Zero-point isotope shift between ²⁰⁵Tl⁷⁹Br and ²⁰⁵Tl⁸¹Br

The ¹Σ⁺ state of ²⁰⁵Tl⁷⁹Br, not rotating, is modelled in cm⁻¹ on the whole line by

H = −0.426026 d²/dx² + V, V = 21170y² − 600y³ + 1700y⁴ − 400y⁵, y = 1 − e⁻ˣ < 1.

Here x = 1.2(r − 2.66) for a bond length r in Å, and the reduced mass 56.9801 u gives the kinetic coefficient K = 0.426026. V was fitted to CCSD(T)/def2-TZVPP energies from 2.45 to 3.02 Å (rms error 0.5 cm⁻¹ about its unrounded minimum) and made to keep a single well outside that range; the rounded numbers define H.

For ²⁰⁵Tl⁸¹Br (reduced mass 58.0144 u) V is the same and K = 0.41843. With E(K) the lowest eigenvalue, bound Δ = E(0.426026) − E(0.41843), and the rms spread of r in ²⁰⁵Tl⁷⁹Br. All claims are about this model, not about experiment.

Bounds, including derived ones and any figure marked "at least", are rounded outwards (lower ones down, upper ones up). Percentages of Δ come from the printed bounds, and ⟨V⟩ is the printed upper bound less the kinetic energy.

Sturm's theorem gives V ≥ 21120(y − 3×10⁻⁵)² − 0.008, a Morse curve, so at each K used below

E(K) ≥ 0.99997√(21120K) − K/4 − 0.008.

This is 94.738 for ²⁰⁵Tl⁷⁹Br and 93.891 for ²⁰⁵Tl⁸¹Br. The state exp(−px − be⁻ˣ) has kinetic energy Kp/2. For ²⁰⁵Tl⁷⁹Br, p = 222.48 and b = 223 give 47.391132 and ⟨V⟩ ≈ 47.493037, so E ≤ 94.884169, with energy variance 0.03088. For ²⁰⁵Tl⁸¹Br, p = 224.48 and b = 225 give 46.964583 and ⟨V⟩ ≈ 47.070642, so E ≤ 94.035225, with energy variance 0.03066. From V ≥ 21000y², the next levels are at least 282.7 and 280.2. Temple's inequality subtracts 0.03088/187.82 and 0.03066/186.16, leaving the lower bounds 94.884003 and 94.035059.

Subtracting gives 0.70 ≤ Δ ≤ 1.00 with the Morse bound. But H is linear in K, so E(K) is concave, and the slope Δ/0.007596 lies between those of chords reaching a distance h further out on either side, to fictitious masses. Errors in E are then multiplied by 0.007596/h, while curvature costs more as h grows. With h = 0.06, the Morse formula gives E(0.486026) ≥ 101.183 and E(0.35843) ≥ 86.905, so

(101.183 − 94.884169)/0.06 ≤ Δ/0.007596 ≤ (94.035225 − 86.905)/0.06, or 0.79 ≤ Δ ≤ 0.91.

The table repeats this with three grades of bound on E, each also calculated at the fictitious masses. The last multiplies the trial state by a sextic in y (5 ms per mass), which gives [94.8841165, 94.8841166] and [94.0351721, 94.0351722] for the two real ones.

Δ from | Morse | Temple | Temple, 7 functions
subtraction | [0.70, 1.00] | [0.84877, 0.84911] | [0.8489443, 0.8489445]
h = 0.2 | [0.75, 1.00] | [0.76, 1.00] | [0.76, 1.00]
h = 0.06 | [0.79, 0.91] | [0.817, 0.886] | [0.817, 0.886]
h = 0.02 | [0.77, 0.92] | [0.835, 0.864] | [0.835, 0.864]
h = 0.004 | [0.56, 1.13] | [0.842, 0.856] | [0.843, 0.855]
h = 0.0008 | [−0.6, 2.3] | [0.843, 0.855] | [0.8447, 0.8532]

With the Morse bound, chords at h = 0.06 narrow the width from 35% of Δ to 14%. With Temple's, subtraction (0.040% of Δ) beats the best chords (1.4%, at h = 0.0008). With 7 functions, subtraction (2.4×10⁻⁵% of Δ) beats the best chords (1.0%, at h = 0.0008). The table's best ends give 0.8489443 ≤ Δ ≤ 0.8489445 cm⁻¹. The harmonic rule √21170·(√0.426026 − √0.41843) = 0.850445 is too high by at least 0.0015; less the Morse term 0.007596/4 it is 0.848546, too low by at least 0.00039.

The slope dE/dK is ⟨−d²/dx²⟩. Chords to K = 0.426026 ± 0.0004, with 11 functions, put it between 111.234 and 111.287, so Heisenberg's inequality gives Var x ≥ 1/(4·111.287). In the other direction, the sum rule Σₙ(Eₙ − E₀)|x₀ₙ|² = 0.426026 gives Var x ≤ 0.426026/(E₁ − E₀). From V ≥ 21100y², E₂ ≥ 471, and Lehmann's method with 10 functions proves E₁ − E₀ ≥ 189.149. Dividing by the scale 1.2 Å⁻¹, the rms spread of r in ²⁰⁵Tl⁷⁹Br lies in [3.9497, 3.9549] pm. A grid solution has 3.9525 pm, with 0.24% of the sum rule beyond n = 1 (both uncertified). The harmonic value 3.94669 pm is too low by at least 0.0030 pm.

Gaps and ratios use the printed bounds unless stated. Intermediate decimals and uncertified values are each rounded from full precision.